Quantum bond vibrations in an acyclic C₁₂H₁₄ skeleton

In a Su–Schrieffer–Heeger model without Coulomb terms, 12 π electrons in all, each of spin ½, move on 12 carbon atoms, bonded along 1–2–3–4–5–6–7–8–9, 3–12, 4–11, 5–10. The one-electron matrix h has −t on each of the 11 bonds, and each t is the coordinate of its own untruncated oscillator, with the potential (t − 1)²/κ and the quantum ω. In units of an unstrained bond's hopping, κ = 0.5 and ω = 0.1. Enclose the ground energy E, counted from the free oscillators' zero-point energy.

Bounds are rounded outwards (lower ones down, upper ones up), and both terms of a bond's energy are rounded so as to lower it. The tables' gaps come from the printed numbers.

At t = 1, det(x + h) = x¹² − 11x¹⁰ + 42x⁸ − 68x⁶ + 46x⁴ − 12x² + 1. The occupied Hückel levels are −2.201, −1.740, −1.383, −0.875, −0.535, −0.404, which before rounding give −14.275. A Lewis structure that doubles 1–2, 3–12, 4–11, 5–10, 6–7, 8–9, at t = 1.5, gives E ≤ −6·2.5 = −15.

At any geometry the electrons' energy is at least −tr|X|, with X = h − μ, and tr|X| ≤ tr(A + XA⁻¹X)/2 for every matrix A > 0. That is quadratic in the t's, so H lies above a set of softened harmonic oscillators. For μ = 0 and a diagonal A, each atom adds −A/2. A bond gains −ct², with c the mean of 1/A on its two atoms, and its ground energy is −c/(1 − κc) + (ω/2)(√(1 − κc) − 1).
A = 1.9, as in McClelland's bound, gives E ≥ −12·0.95 − 11(0.7143 + 0.0071) = −19.3354. Better, take A = 1.4 on the five atoms with one bond, 1.9 on the four atoms with two bonds and 2.3 on the three atoms with three bonds:
two bonds of type 1–2: c = 165/266, 1 − κc = 367/532, energy −0.8992 − 0.0085
three bonds of type 1–3: c = 185/322, 1 − κc = 459/644, energy −0.8062 − 0.0078
two bonds of type 2–2: c = 10/19, 1 − κc = 14/19, energy −0.7143 − 0.0071
two bonds of type 2–3: c = 210/437, 1 − κc = 332/437, energy −0.6326 − 0.0065
two bonds of type 3–3: c = 10/23, 1 − κc = 18/23, energy −0.5556 − 0.0058
So E ≥ −(5·1.4 + 4·1.9 + 3·2.3)/2 − 2·0.9077 − 3·0.814 − 2·0.7214 − 2·0.6391 − 2·0.5614 = −18.8512.

From above, relaxing the bonds to t = 1 + κp, with p the bond order, moves the levels to −2.79, −2.30, −1.87, −1.29, −0.86, −0.68, at an elastic cost of 2.676. From the unrounded levels, that determinant gives E ≤ −16.898, and mixing in states with one phonon and one electron–hole pair gives E ≤ −16.919 (20 ms). The unrounded levels' HOMO–LUMO gap goes from 0.808 to 1.350. The tables give upper minus lower bound relative to the upper bound's gain over Hückel, here 2.644. The choice A = |X|, with μ at the Fermi level, makes the inequality exact at one geometry. At the relaxed one its diagonal is 1.37, 1.78, 2.06, 2.04, 2.07, 1.67, 1.70, 1.82, 1.33, 1.23, 1.27, 1.25. The first two rows are worked above, and each later bound is a separate certificate with a full matrix A.
A | E ≥ | gap
a number | −19.3354 | 91%
by number of bonds | −18.8512 | 73%
|X| with every t ≈ 1.32 | −17.259 | 13%
|X| at the relaxed geometry | −17.012 | 3.5%
optimized (8 ms) | −17.011 | 3.5%

At the relaxed geometry the comparison potential touches the true one and is convex, so for classical nuclei that geometry is the global minimum (to 10⁻⁶ in energy). The optimized A leaves frequencies of 0.71, 0.73, 0.74, 0.76, 0.77, 0.78, 0.83, 0.85, 0.86, 0.87, 0.88 times ω. Against the determinant it loses 0.113, 0.62% of that in the potential's minimum and 99.38% in zero-point energy, while the phonon admixture gains 0.021. Uncertified:
bonds | Hückel p | relaxed t | mean t in the lower bound
1–2 | 0.91 | 1.47 | 1.46
2–3 | 0.41 | 1.18 | 1.18
3–4 | 0.38 | 1.17 | 1.17
3–12 | 0.82 | 1.44 | 1.43
4–5 | 0.37 | 1.16 | 1.16
4–11 | 0.84 | 1.44 | 1.44
5–6 | 0.45 | 1.19 | 1.20
5–10 | 0.81 | 1.43 | 1.42
6–7 | 0.80 | 1.42 | 1.42
7–8 | 0.48 | 1.20 | 1.21
8–9 | 0.87 | 1.46 | 1.45

one change | range of relaxed t | E ≥, relaxed A | E ≥, optimized A | E ≤ | gap
ω = 0.03 | as above | −16.933 | −16.933 | −16.905 | 1.1%
ω = 0.3 | as above | −17.237 | −17.231 | −16.957 | 10%
ω = 0.5 | as above | −17.462 | −17.445 | −16.990 | 17%
ω = 1 | as above | −18.024 | −17.962 | −17.057 | 33%
κ = 0.1 | 1.04 to 1.09 | −14.819 | −14.819 | −14.796 | 4.4%
κ = 0.2 | 1.07 to 1.18 | −15.364 | −15.364 | −15.321 | 4.1%
κ = 0.3 | 1.10 to 1.28 | −15.912 | −15.911 | −15.850 | 3.9%
κ = 1.2 | 1.33 to 2.15 | −20.924 | −20.923 | −20.758 | 2.5%
κ = 1.5 | 1.39 to 2.44 | −22.627 | −22.625 | −22.439 | 2.3%